Freezing one spin at a time: a lower bound for a 10-site piece of the triangular lattice in the Hubbard model

The sites, with one orbital each, lie on a triangular grid:

 1   2   3   4
   5       6   7   8
     9          10

The 13 nearest-neighbour bonds are 1–2–3–4, 6–7–8, 1–5, 2–5, 3–6, 4–6, 4–7, 5–9, 7–10 and 8–10. The Hamiltonian is H = −t Σ hᵢⱼ + U Σ nᵢ↑nᵢ↓, where hᵢⱼ = Σσ (c†ᵢσ cⱼσ + h.c.) hops along a bond. Here t = −1 and U = 8, so energies are in units of |t|.

We bound E₀, the lowest energy of this finite lattice model with four electrons, from below using only 10×10 matrices.

Bounds are rounded outwards (lower ones down, upper ones up), unless marked “about”. Gaps and percentages come from the printed numbers.

The one-electron levels are −2.0350, −1.4973, −1.2443, −1 (twice), −0.2785, 0.3846, 1.4961, 2.2568 and 2.9175, so four free electrons close a shell below a gap of 0.2530. Minimizing the one-body part and the interaction separately gives about −7.065. From above, the best determinant found, which breaks spin symmetry with |n↑ − n↓| up to 0.59, gives −5.781 and a Lanczos vector of spin 0 over 2025 determinants gives E₀ ≤ −5.996, a correlation energy of 0.215.

Every multiplet has a state with two electrons of each spin. Write H = H↑ + H↓, where H↑ has the up spins' one-body terms and half of the interaction. The down electrons don't move in H↑ (a Falicov–Kimball model), so its minimum is found by freezing them on two sites, raising those by 4, and filling the lowest two levels. H↓ has the same minimum. There are 45 patterns, in 30 symmetry classes, and all were bounded in interval arithmetic in <0.01 s. These are the lowest eight and the highest two. A bond is cut if just one of its ends holds a frozen electron.

frozen on | equivalent patterns | bonds cut | moving electrons there | energy ≥
{1, 8} | 2 | 4 | 0.004 | −3.4473
{8, 10} | 1 | 2 | 0.01 | −3.4112
{4, 8} | 4 | 5 | 0.01 | −3.3676
{1, 4} | 2 | 5 | 0.01 | −3.3625
{1, 9} | 1 | 3 | 0.01 | −3.3312
{8, 9} | 2 | 3 | 0.01 | −3.3014
{5, 9} | 1 | 2 | 0.002 | −3.2880
{2, 8} | 2 | 5 | 0.01 | −3.2551
{2, 7} | 1 | 7 | 0.07 | −2.7291
{3, 7} | 1 | 7 | 0.04 | −2.6333

With {1, 8} frozen, the filled levels are −1.998 and −1.449, and the next is −1.000. Before rounding, the filled levels add up to the table's first energy, so E₀ ≥ 2×(−3.4473) = −6.8946. That closes 16% of the distance from −7.065 to the upper bound and leaves 418% of the correlation energy.

Nothing yet makes the frozen and the moving electrons share one density, as the two spins do at Sᶻ = 0 in any multiplet. Adding Σ wᵢ(nᵢ↑ − nᵢ↓) to H↑ and subtracting it from H↓ leaves H unchanged, and keeps the halves mirror images. A moving electron now pays wᵢ and a frozen one −wᵢ. The table gives mean densities per spin and site for the pattern above, each rounded on its own, and tuned values of w, with w₁ = 0.

equivalent sites | frozen | moving | trial state | w
1 | 1 | 0.002 | 0.15 | 0
2 | 0 | 0.33 | 0.19 | 0.1
3 | 0 | 0.29 | 0.22 | 0.17
4, 6 | 0 | 0.14 | 0.11 | −0.04
5 | 0 | 0.39 | 0.27 | 0.2
7 | 0 | 0.42 | 0.26 | 0.21
8, 10 | 1/2 | 0.07 | 0.28 | −0.09
9 | 0 | 0.17 | 0.13 | −0.13

lowest patterns now | bonds cut | filled levels' sum ≥ | Σw over the pattern | energy ≥
{2, 3} | 4 | −2.9031 | 0.27 | −3.1731
{7, 8} | 4 | −3.0526 | 0.12 | −3.1726
{5, 8} | 5 | −3.0611 | 0.11 | −3.1711
{2, 5} | 4 | −2.8702 | 0.3 | −3.1702
{5, 9} | 2 | −3.0992 | 0.07 | −3.1692
{4, 7} | 5 | −2.9980 | 0.17 | −3.1680

So E₀ ≥ 2×(−3.1731) = −6.3462, and the gap shrinks by 61%, to 163% of the correlation energy. For other U and electron numbers N the same steps give:

U | N | a lowest pattern at w = 0 | bonds cut | E₀ ≥ | with tuned w | E₀ ≤ (determinant)
−4 | 4 | {2, 7} | 7 | −11.981 | −11.626 | −10.823
0.5 | 4 | {8, 10} | 2 | −7.024 | −6.829 | −6.772
2 | 4 | {1, 8} | 4 | −6.958 | −6.540 | −6.155
4 | 4 | {1, 8} | 4 | −6.923 | −6.414 | −5.904
16 | 4 | {1, 8} | 4 | −6.876 | −6.309 | −5.776
8 | 2 | {9} | 1 | −4.052 | −3.711 | −3.532
8 | 6 | {4, 8, 10} | 5 | −8.769 | −8.219 | −7.058
8 | 8 | {3, 8, 9, 10} | 6 | −9.210 | −8.300 | −5.636
8 | 10 | {1, 3, 7, 8, 9} | 10 | −4.665 | −4.392 | −2.480